Quantum bond vibrations in the dication of benzyl, C₇H₇²⁺

In a Su–Schrieffer–Heeger model without Coulomb terms, 5 π electrons in all, each of spin ½, move on 7 carbon atoms, bonded along 1–2–3–4–5–6–7–2. The one-electron matrix h has −t on each of the 7 bonds, and each t is the coordinate of its own untruncated oscillator, with the potential (t − 1)²/κ and the quantum ω. In units of an unstrained bond's hopping, κ = 0.5 and ω = 0.2. Enclose the ground energy E, counted from the free oscillators' zero-point energy.

Bounds are rounded outwards (lower ones down, upper ones up), and both terms of a bond's energy are rounded so as to lower it. The tables' gaps come from the printed numbers.

At t = 1, det(x + h) = x(x − 1)(x + 1)(x⁴ − 6x² + 7). The occupied Hückel levels are −2.101, −1.259, −1.000, the last singly, which before rounding give −7.721. A Lewis structure that doubles 2–7, 3–4, at t = 1.5, gives E ≤ −2·2.5 = −5.

At any geometry the electrons' energy is at least −tr|X| − 2μ, with X = h − μ, and tr|X| ≤ tr(A + XA⁻¹X)/2 for every matrix A > 0. That is quadratic in the t's, so H lies above a set of softened harmonic oscillators. For μ = 0 and a diagonal A, each atom adds −A/2. A bond gains −ct², with c the mean of 1/A on its two atoms, and its ground energy is −c/(1 − κc) + (ω/2)(√(1 − κc) − 1).
A = 1.9, as in McClelland's bound, gives E ≥ −7·0.95 − 7(0.7143 + 0.0142) = −11.7495. Better, take A = 1.4 on the one atom with one bond, 1.9 on the five atoms with two bonds and 2.3 on the one atom with three bonds:
one bond of type 1–3: c = 185/322, 1 − κc = 459/644, energy −0.8062 − 0.0156
four bonds of type 2–2: c = 10/19, 1 − κc = 14/19, energy −0.7143 − 0.0142
two bonds of type 2–3: c = 210/437, 1 − κc = 332/437, energy −0.6326 − 0.0129
So E ≥ −(1·1.4 + 5·1.9 + 1·2.3)/2 − 1·0.8218 − 4·0.7285 − 2·0.6455 = −11.6268.

From above, relaxing the bonds to t = 1 + κp, with p the bond order, moves the levels to −2.67, −1.67, −1.22, at an elastic cost of 1.089. From the unrounded levels, that determinant gives E ≤ −8.807, and mixing in states with one phonon and one electron–hole pair gives E ≤ −8.856 (30 ms). The tables give upper minus lower bound relative to the upper bound's gain over Hückel, here 1.135. The choice A = |X|, with μ at the Fermi level, makes the inequality exact at one geometry, but here μ lies on the half-filled level, so |X| is singular. The first two rows are worked above, and the last bound is a separate certificate with a full matrix A.
A | E ≥ | gap
a number | −11.7495 | 255%
by number of bonds | −11.6268 | 244%
optimized (10 ms) | −9.202 | 30%

The optimized A leaves frequencies of 0.52, 0.56, 0.58, 0.64, 0.76, 0.76, 0.81 times ω. Against the determinant it loses 0.395, 40% of that in the potential's minimum and 60% in zero-point energy, while the phonon admixture gains 0.049. Uncertified:
bonds | relaxed t | mean t in the lower bound
1–2, 4–5, 5–6 | 1.32 | 1.30
2–3, 2–7 | 1.26 | 1.25
3–4, 6–7 | 1.22 | 1.25

one change | range of relaxed t | E ≥, optimized A | E ≤ | gap
ω = 0.03 | as above | −8.960 | −8.816 | 13%
ω = 0.3 | as above | −9.314 | −8.875 | 38%
ω = 0.5 | as above | −9.510 | −8.907 | 51%
ω = 1 | as above | −9.921 | −8.967 | 77%
κ = 0.1 | 1.05 to 1.06 | −8.076 | −7.949 | 56%
κ = 0.2 | 1.09 to 1.13 | −8.370 | −8.177 | 42%
κ = 0.3 | 1.13 to 1.19 | −8.652 | −8.404 | 36%
κ = 1.2 | 1.53 to 1.80 | −11.073 | −10.421 | 24%
κ = 1.5 | 1.65 to 2.00 | −11.876 | −11.088 | 23%